A particle in a convex octagon

The vertices are A(0, 0), B(4, 0), C(8, 1), D(10, 6), E(8, 10), F(2, 9), G(1, 8) and H(0, 1). Bound the lowest eigenvalue λ of the continuum −∇² with hard walls.

Bounds are rounded outwards (lower ones down, upper ones up), and mean energies are rounded up. Gaps and errors come from the printed bounds.

Each side has a linear function d that vanishes on it, and a point's distance from it is d/|∇d|.

side | function | length | value at (5, 5) | length/distance
AB | d₁ = y | 4 | 5 | 4/5
BC | d₂ = 4y + 4 − x | √17 | 19 | 17/19
CD | d₃ = 2y + 38 − 5x | √29 | 23 | 29/23
DE | d₄ = 26 − 2x − y | 2√5 | 11 | 10/11
EF | d₅ = x + 52 − 6y | √37 | 27 | 37/27
FG | d₆ = x + 7 − y | √2 | 7 | 2/7
GH | d₇ = 7x + 1 − y | 5√2 | 31 | 50/31
HA | d₈ = x | 1 | 5 | 1/5

The area is S = 77, the perimeter P = 33.548, and the last column adds up to Q = 7.3337. As 41d₃ + 9d₅ + 28d₇ = 2054, the inradius is R ≤ 2054/(41√29 + 9√37 + 140√2) ≤ 4.338. With j = 2.4048255… the first zero of J₀, the classical inequalities for convex regions give:

name | inequality | bound
Hersch | λ ≥ (π/2R)² | 0.1311
Makai | λ ≥ (πP/4S)² | 0.1170
Faber–Krahn | λ ≥ πj²/S | 0.2359
Pólya–Szegő | λ ≤ j²Q/2S | 0.2755
Pólya | λ ≤ (πP/2S)² | 0.4684

Next, |∇ψ|² = (∂yψ)² + (∂xψ)². The longest chords in these directions are (28/3)×(0, 1) (between B and (4, 28/3)) and (65/7)×(1, 0) (between D and (5/7, 6)). On a chord t×v, the squared derivative along v costs at least π²/t², so λ ≥ π²(9/784 + 49/4225) ≥ 0.2277.

Barta's bound is the infimum of −∇²φ/φ for a positive φ. With φ = d₁^0.5 d₂^0.5 d₃^0.6 d₄^0.5 d₅^0.9 d₇^0.6 d₈^0.4 that ratio is

0.25/d₁² + 4.25/d₂² + 6.96/d₃² + 1.25/d₄² + 3.33/d₅² + 12/d₇² + 0.24/d₈² − 2/(d₁d₂) − 1.2/(d₁d₃) + 0.5/(d₁d₄) + 5.4/(d₁d₅) + 0.6/(d₁d₇) − 7.8/(d₂d₃) + 1/(d₂d₄) + 22.5/(d₂d₅) + 6.6/(d₂d₇) + 0.4/(d₂d₈) − 4.8/(d₃d₄) + 18.36/(d₃d₅) + 26.64/(d₃d₇) + 2.4/(d₃d₈) − 3.6/(d₄d₅) + 7.8/(d₄d₇) + 0.8/(d₄d₈) − 14.04/(d₅d₇) − 0.72/(d₅d₈) − 3.36/(d₇d₈).

Exact Bernstein coefficients on 23 triangles show it to be at least 0.189. At (4.9, 4.9), where d = (4.9, 18.7, 23.3, 11.3, 27.5, 7, 30.4, 4.9), it is 0.1898. This bound is below Faber–Krahn's.

Crouzeix–Raviart elements prove λ₂ ≥ 0.568, so Temple's bound is mean − variance/(0.568 − mean). The trial states are d₁d₂d₃d₄d₅d₆d₇d₈ times a polynomial. The mean energy and variance below belong to the polynomial that is best for Temple, and Rayleigh's upper bound has its own.

degree | terms | mean | variance | Temple | Rayleigh | gap/Rayleigh | time
0 | 1 | 0.29634 | 0.0500 | 0.1122 | 0.29634 | 62% | 9 ms
1 | 3 | 0.3106 | 0.04882 | 0.1209 | 0.2858 | 58% | 10 ms
2 | 6 | 0.30321 | 0.03957 | 0.1537 | 0.2653 | 42% | 10 ms
4 | 15 | 0.307284 | 0.032403 | 0.1829 | 0.2562 | 29% | 20 ms
6 | 28 | 0.3052 | 0.0281 | 0.1982 | 0.2532 | 22% | 40 ms
8 | 45 | 0.3001 | 0.0239 | 0.2108 | 0.25209 | 16% | 60 ms

Lehmann–Goerisch with 1106 quintic finite-element functions gives 0.2513227 ≤ λ ≤ 0.2513231. Measured from the latter, Temple's error at degree 8 is about 53 times Rayleigh's. At H, with 171.9°, ψ grows as r^1.05, but these polynomials as r².